Making a bootstrap see the offset charge of a Cooper-pair box with Josephson energy −2 cos φ + 0.25 cos 3φ − 3 cos 4φ

An island has H = 4(n − g)² + V in units of e²/2C, with V = −2 cos φ + 0.25 cos 3φ − 3 cos 4φ and offset charge g = 0.5. The phase has period 2π, and n = −i d/dφ counts Cooper pairs, with no cut-off. Bound the ground energy E₀.

Bounds, including those on the charging energy, ε and the shift, are rounded outwards (lower ones down, upper ones up). Gaps and percentages come from the printed numbers.

The charging energy is 4n² − 4n + 1. With u = exp(iφ), n − g has the same commutators as n, so squares alone can't prove more than the ground energy at g = 0. But charges are integers, which makes P = n(n − 1) nonnegative.

Subtracting
  1.5n(n − 1)
leaves the charging energy 2.5n² − 2.5n + 1, which is at least 0.375 for all real n. Its offset can only raise the energy, so E₀ ≥ 0.375 + min ε, where ε is the local energy of any exp F under 2.5n² + V. Take
  F = 0.51 cos φ + 0.01 cos 3φ + 0.06 cos 4φ
  ∂F = −0.51 sin φ − 0.03 sin 3φ − 0.24 sin 4φ
  ε = −0.39825 − 0.743 cos φ + 0.286875 cos 2φ + 0.169 cos 3φ − 0.56175 cos 4φ + 0.306 cos 5φ + 0.001125 cos 6φ + 0.018 cos 7φ + 0.072 cos 8φ
A sum of squares proves ε ≥ −1.18, so E₀ ≥ −0.805. On the charge states −1, 0, 1, 2,
  H = [9, −1, 0, 0.125; −1, 1, −1, 0; 0, −1, 1, −1; 0.125, 0, −1, 9],
and the vector (0.11, 1, 1, 0.11) gives E₀ ≤ −0.108.

Level L imposes ⟨O†O⟩ ≥ 0 on products of up to L of V's exponentials, or up to L − 1 and one charge, and ⟨O†PO⟩ ≥ 0 on products of up to L − 1. The duals are checked exactly. The gap is the distance to the best upper bound, relative to the shift E₀(g) − E₀(0) ≈ 0.345.

L | free moments | lower bound without P | with P | gap | seconds
1 | 13 | −0.80 | −0.69 | 1.5 | 0.02
2 | 38 | −0.521 | −0.197 | 0.062 | 0.1
3 | 62 | −0.5205953 | −0.1757174 | 1.0×10⁻⁵ | 0.5
4 | 86 | −0.5205952 | −0.1757165 | 7.8×10⁻⁶ | 1

A trial state with |n| ≤ 30 gives E₀ ≤ −0.1757138. At g = 0, the last bound without P and a similar trial state put E₀(0) in [−0.5205952, −0.5205951], so the shift lies in [0.3448786, 0.3448814]. At level 2 the heaviest term with P is about 2.6 O†PO, with O ≈ 1 − 0.1u − 0.1u⁻¹, rounded to tenths and without any smaller terms.

kept at level 3 (selected cases) | lower bound | part of the full gain
no P | −0.5206 | 0%
only ⟨P⟩ ≥ 0 | −0.3810 | 40.5%
⟨O†PO⟩ with up to one exponential | −0.1953 | 94.3%
everything | −0.1758 | 100%

The last optimum without P has ⟨n⟩ = g and ⟨n(n − 1)⟩ = −0.14, which no integer charge allows.

As the offset varies:

g | E₀, from level 3 and a trial state
0.1 | [−0.494902, −0.494900]
0.2 | [−0.422338, −0.422334]
0.3 | [−0.318957, −0.318952]
0.4 | [−0.219258, −0.219240]